The ground-state spin of Fe₇ as a sulfide-bridged vertex-sharing double cubane

All 7 sites are Fe²⁺ (s = 2). H = Σ J Sᵢ·Sⱼ over 12 bonds (model values, cm⁻¹):
J = 150 on 1–2, 1–3, 1–4, 2–3, 2–4, 3–4, 4–5, 4–6, 4–7, 5–6, 5–7, 6–7
Without diagonalizing, which total spin from 0 to 14 has the least energy E(S)? M is the total Sᶻ.

Bounds are rounded outwards (lower ones down, upper ones up). Differences and the percentage come from the printed bounds.

Lieb–Mattis fails on the loop 1–2–3–1, with its 3 antiferromagnetic bonds. A best collinear state turns 2, 4, 5 down and frustrates 1–3, 2–4, 4–5, 6–7, for an energy −7200 + 2×2400 = −2400 and |M| = 2.

S(A) sums the spins on the sites A, and a ⊗ b → c gives the sizes of two spins and of their sum. In a coupled state Sᵢ acts as gᵢS(A) (projection theorem), with g = 1 at first. Joining A to B adds the energy K times the product S(A)·S(B), where K = Σ J gᵢgⱼ over the bonds between them:
  Align S(1,5) to 4: g = 1/2.
  S₂ with S₃, 2 ⊗ 2 → 0: product (0 − 6 − 6)/2 = −6, K = 150, energy −900.
  S₆ with S₇, 2 ⊗ 2 → 0: product (0 − 6 − 6)/2 = −6, K = 150, energy −900.
  S(1,5) with S₄, 4 ⊗ 2 → 2: product (6 − 20 − 6)/2 = −10, K = 2×150×(1/2) = 150, energy −1500.
So min E ≤ −2×900 − 1500 = −3300, with S = 2 carried by S(1,4,5). DMRG finds nothing lower, which leaves E(2) ≤ −3300. Any sector with a lower bound above that is out.

Split H − 300M into solvable pieces, whose minima add up to a lower bound. M′ is a piece's own M:
  75 S(1,2,3,4)² − 300M′ is least at spin 1: 75×2 − 300×1 = −150; likewise S(4,5,6,7)²
The pieces' fields total 300 on 1, 2, 3, 5, 6, 7; 2×300 = 600 on 4. The field in excess on single spins costs at most 300×2 = 600. Subtract the squares' s(s+1) terms, 3600. The sum is −2×150 − 600 − 3600 = −4500, so at M = S, E(S) ≥ −4500 + 300S. That reaches −3300 at S = 4, and excludes S ≥ 5.

A moment bound minimizes ⟨H⟩ requiring only ⟨O†O⟩ ≥ 0 for spin polynomials O of a given degree (at degree 3, scalars and vectors on connected sites), and that S² acts as S(S+1) in the moments used. Optimality adds two facts about a sector's lowest state: ⟨[H, Sᵢ·Sⱼ×Sₖ]⟩ = 0, and ⟨[O, [H, O]]⟩ ≥ 0 for O = Σ c Sᵢ·Sⱼ. Certified bounds on E(S) (costs are for S = 0), with a dash where one wasn't run:
S | multiplets | degree 1 (3 moments, <0.1 s) ≥ | degree 2 (19, <0.1 s) ≥ | + optimality (19, <0.1 s) ≥ | + degree 3 (62, 0.5 s) ≥ | trial ≤
0 | 260 | −3375.1 | −3300.1 | −3300.1 | −3300.1 | −3299.9
1 | 735 | −3559.9 | −3341.0 | −3341.0 | −3337.6 | −3299.9
2 | 1085 | −3600.1 | −3304.5 | −3304.5 | −3300.1 | −3300.0
3 | 1260 | −3561.4 | −3192.7 | – | – | –
4 | 1260 | −3446.6 | −3005.5 | – | – | –
The spins not listed are already excluded.

Degree 1 removes none; degree 2 removes S = 3 and 4; optimality removes none; degree 3 removes none. E(2) is enclosed to 0.1 cm⁻¹ (0.0030% of 3300). The bounds don't decide among S = 0, 1 and 2. The trial energy for S = 0 is within 0.1 cm⁻¹ of that for 2, and E(0) is enclosed to 0.2.